Sturmian bounds for H₁₆¹⁵⁺ as an octagonal antiprism

Nuclei 1–8 (charge 1) are at height z = 0.4, 1.3 from the z axis, at azimuths 0°, 45°, …, 315°; nuclei 9–16 (charge 1) are at height z = −0.4, 1.3 from the z axis, at azimuths 22.5°, 67.5°, …, 337.5°. They are held fixed. An electron in ℝ³, at distances r₁, …, r₁₆ from them, has H = −½Δ − 1/r₁ − … − 1/r₁₆ in atomic units. We enclose its ground energy E.

Certified bounds are rounded outwards (lower ones down, upper ones up). Gaps come from the printed bounds.

The point group D₈d makes all 16 sites equivalent. The table gives the distances Rᵢⱼ, the potential of the other charges Zⱼ, and ⟨H⟩ (rounded up) in each nucleus's own 1s orbital. Distances, overlaps and matrices are shown rounded, but used unrounded.
site | to 1–16 | Σ Zⱼ/Rᵢⱼ | 1s energy
1 | 0.947 (×2), 0.995 (×2), 1.65 (×2), 1.84 (×2), 2.31 (×2), 2.40 (×2), 2.6, 2.67 (×2) | 9.25 | −8.31
Site 1 gives E ≤ −8.31, and merging all 16 units of charge gives E ≥ −128.

In the inner product of −½Δ + k²/2, k/rᵢ = Σₙ Pᵢₙ/n, where Pᵢₙ projects on the n² Sturmians of shell n about site i (hydrogen orbitals, all with exponent k). So H ≥ −k²/2 exactly when K = Σ ZᵢPᵢₙ/n is at most k (Birman–Schwinger). Past shell N, replacing 1/n by 1/(N+1) raises K and gives a lower bound on E, while replacing it by 0 gives an upper bound. As Σₙ Pᵢₙ = 1, either leaves a finite matrix.

For N = 1, K ≤ 8 + ½Σ ZᵢPᵢ₁, and that sum's nonzero eigenvalues are those of Mᵢⱼ = S(Rᵢⱼ)Zⱼ, with the overlap S(R) = (1+kR)e^(−kR). For a positive v, the top one lies between the least and greatest (Mv)ᵢ/vᵢ (Collatz–Wielandt). At k = 8.6, S(0.947) = 0.0027, S(0.995) = 0.0018 and the rest are under 0.0005. Each row sums to 1 + 2×0.0027 + 2×0.0018 + …, which unrounded is at most 1.010. So K ≤ 8 + 1.010/2 ≤ 8.6, and E ≥ −36.98.
For the upper bound, K ≥ Σ ZᵢPᵢ₁. At k = 2.5, S(0.947) = 0.315, S(0.995) = 0.290, S(1.65) = 0.083, S(1.84) = 0.056, S(2.31) = 0.021, S(2.40) = 0.017, S(2.6) = 0.011 and S(2.67) = 0.0096. Each row sums to 1 + 2×0.315 + 2×0.290 + 2×0.083 + 2×0.056 + 2×0.021 + 2×0.017 + 0.011 + 2×0.0096, which unrounded is at least 2.596. So K reaches 2.596 ≥ 2.5, and E ≤ −3.125.

More shells, with k tuned, give these bounds in interval arithmetic. Only functions invariant under D₈d are needed, as the ground state is positive.
N | functions | tail 16/(N+1) | lower | upper | gap/(−E) | time
1 | 1 | 8 | −36.2 | −3.2 | 305% | 20 ms
2 | 4 | 16/3 | −18.5 | −5.3 | 122% | 20 ms
3 | 10 | 4 | −13.3 | −7.1 | 57% | 20 ms
4 | 20 | 16/5 | −11.6 | −8.7 | 27% | 20 ms
6 | 56 | 16/7 | −10.90 | −10.46 | 4.1% | 20 ms
8 | 120 | 16/9 | −10.849 | −10.797 | 0.48% | 40 ms
12 | 364 | 16/13 | −10.8396 | −10.8309 | 0.080% | 0.2 s
16 | 816 | 16/17 | −10.8377 | −10.8336 | 0.038% | 1.2 s
20 | 1540 | 16/21 | −10.8370 | −10.8348 | 0.020% | 4.5 s
From N = 12 to 20 the gap falls like N^−2.7. The upper bound passes site 1's −8.31 by N = 4. An uncertified Ritz calculation in 516 Gaussians gives −10.8338, a weaker upper bound.

A cut only misprices the weight beyond it. Here, uncertified, are the N = 20 trial state's weights ⟨Pᵢₙ⟩ in percent, the Gaussians' ⟨1/rᵢ⟩ = −∂E/∂Zᵢ, and the same derivative of the N = 2 lower bound.
site | n=1 | 2 | 3 | 4 | 5 | 6 | n>6 | ⟨1/rᵢ⟩ | at N=2
1 | 3.9 | 11.7 | 19.3 | 21.2 | 18.9 | 14.3 | 10.7 | 0.751 | 2.15
So ⟨−½Δ⟩ ≈ −10.83 + 16×0.751 ≈ 1.2.

Multiplying every length by t, at N = 16, with the nuclear repulsion U ≥ 74.03/t:
t | E | gap/(−E) | E + U at least
0.25 | [−34.1875, −34.1853] | 0.0064% | 261
0.5 | [−19.7387, −19.7359] | 0.014% | 128
0.75 | [−13.9649, −13.9615] | 0.024% | 84.7
1 | [−10.8377, −10.8336] | 0.038% | 63.1
1.25 | [−8.8715, −8.8664] | 0.058% | 50.3
1.5 | [−7.5191, −7.5130] | 0.081% | 41.8
2 | [−5.7780, −5.7690] | 0.16% | 31.2
E rises with t (Lieb–Simon), so each row's lower bound holds out to the next, starting from −128 at t = 0. That keeps E + U above hydrogen's −0.5 for all t ≤ 2.